Pairing of 16 active electrons in levels of a periodic 3×3×3 tight-binding lattice: quasi-spin bounds

The model keeps four levels at ε = 0, 3, 6, 9 (in model units), with room for Ω = 1, 6, 12, 8 time-reversed pairs. All 16 electrons are paired (seniority 0). With p_j pairs in level j, and S₊ = Σ S_j₊ creating a pair in any state,
H = 6 p₂ + 12 p₃ + 18 p₄ − G S₊S₋, G = 0.3.
Bound the lowest energy E in this sector.

Bounds are rounded outwards (lower ones down, upper ones up), and the terms that go into them to the safe side. Gaps come from the printed numbers, unless stated otherwise.

The levels are quasi-spins 1/2, 3, 6, 4, with S_j₊S_j₋ = p_j(Ω_j − p_j + 1). The Fermi sea p = (1, 6, 1, 0) gives E ≤ 48 − 0.3·(1·1 + 6·1 + 1·12) = 42.3. The total quasi-spin is ≤ 27/2, so its Casimir gives S₊S₋ ≤ 8·20 = 160 and E ≥ 48 − 0.3·160 = 0. The state φ that attains 160 fills each level to 8/27, and has energy (8/27)·324 − 48 ≤ 48.00.

Schur complement. The state φ draws 8 of 27 places without replacement, so its energy variance is (8·19/26)·[4536/27 − (324/27)²] ≤ 140.308. Orthogonal to φ the quasi-spin is ≤ 25/2, so S₊S₋ ≤ 7·19 and H ≥ 48 − 0.3·133 = 8.1. The lower root of (48 − E)(8.1 − E) = 140.308 gives E ≥ 4.84.

Pair vibrations (RPA). Close the lowest two levels, with seven pairs and energy 36. Let b = S_j₋/√Ω_j above and S_j₊/√Ω_j below. Then b†b is at most the number of excitations and [b, b†] ≤ 1, so Bogoliubov's sum of squares for true bosons, if stable, still bounds H from below. Give the bosons the coupling 0.14, and bound the other 0.16 of G by the Casimir. The modes solve
1/z + 6/(z − 6) + 12/(12 − z) + 8/(18 − z) = 1/0.14.
At z = 9.164 the left side is at most 0.1092 + 1.8964 + 4.2314 + 0.9054 < 1/0.14, so this chemical potential is stable, and the roots below that are ≤ 0.15 and 7.766. Their shifts from the closed levels give the zero-point energy, and the extra pair counts at the chemical potential, so E ≥ 36 + 9.164 − (0.15 − 0) − (7.766 − 6) − 0.16·160 ≥ 17.64.

Two-level pieces. Write H as a sum of three pieces, each with one step of the spectrum and a share of G, so that E is at least the sum of their minima. With q pairs above level k, a piece is tridiagonal in q, for two quasi-spins that Perron–Frobenius makes maximal.
k | piece | quasi-spins | q | lowest ≥
1 | 6 q − 0.003 S₊S₋ | 1/2, 13 | 7 to 8 | 41.576
2 | 6 q − 0.21 S₊S₋ | 7/2, 10 | 1 to 8 | −6.405
3 | 6 q − 0.087 S₊S₋ | 19/2, 4 | 0 to 8 | −9.333
Piece 1 has diagonal (41.577, 47.544) and off-diagonal −0.003·(√152). Shifted by −41.576, its pivots are 0.00100, 4.6 > 0.
Piece 2 has diagonal (0.33, 1.5, 3.51, 6.36, 10.05, 14.58, 19.95, 26.16) and off-diagonal −0.21·(√266, √648, √1020, √1280, √1350, √1176, √728). Shifted by 6.405, its pivots are 6.74, 6.16, 5.28, 4.24, 3.15, 2.09, 1.58, 12 > 0.
Summing all three, E ≥ 25.83.

Barta. No off-diagonal element of H is positive, so E is at least the least local energy Hψ/ψ of any ψ > 0. With the amplitude Π x_j^p_j on each placement of the 8 pairs, Hψ/ψ = Σ 2ε_j p_j − G[8 + (Σ p_j/x_j)(Σ (Ω_j − p_j) x_j)]. For x = 1, 0.6542, 0.2679, 0.1714, the five lowest of the 77 fillings p and the highest are
(1, 6, 1, 0): 48 − 0.3·(8 + 13.905·4.3181) ≥ 27.58
(1, 0, 7, 0): 84 − 0.3·(8 + 27.13·6.6359) ≥ 27.59
(0, 0, 8, 0): 96 − 0.3·(8 + 29.862·7.368) ≥ 27.59
(0, 0, 0, 8): 144 − 0.3·(8 + 46.6745·8.14) ≥ 27.62
(0, 0, 7, 1): 102 − 0.3·(8 + 31.964·7.4645) ≥ 28.02
(0, 4, 0, 4): 96 − 0.3·(8 + 29.452·6.2088) ≥ 38.74
So E ≥ 27.58.

The projected BCS state (S₁₊ + 0.49 S₂₊ + 0.19 S₃₊ + 0.1 S₄₊)⁸|0⟩/8! has a squared norm of about 0.00255, the t⁸ coefficient of (1 + t) (1 + 0.2401 t)⁶ (1 + 0.0361 t)¹² (1 + 0.01 t)⁸. It has ⟨p⟩ ≈ 0.899, 4.01, 2.55, 0.539 and, from unrounded values, Σ 2ε_j⟨p_j⟩ ≤ 64.3788 and ⟨S₊S₋⟩ ≥ 110.5924, so E ≤ 64.3788 − 0.3·110.5924 ≤ 31.202. Barta's least and greatest local energies Hψ/ψ for a converged ψ > 0 (77 components, 10 ms) give 31.160 ≤ E ≤ 31.161, with ⟨p⟩ ≈ 0.897, 4.00, 2.55, 0.555. That upper bound is a gain of 11.139 on the sea, of which this projected state misses 0.37%.

The column G = 0.3 gives the gap from each lower bound above to 31.161, as a share of that gain. The other two use their own gains, and retuned, unrounded bounds.
method | G = 0.075 | G = 0.3 | G = 1.2 | time
Casimir | 3387% | 280% | 35% | <1 ms
Schur | 3666% | 236% | 14% | <1 ms
bosons | 12% | 121% | 20% | 60 ms
two-level pieces | 215% | 48% | 2.7% | 40 ms
Barta | 254% | 32% | 1.1% | 50 ms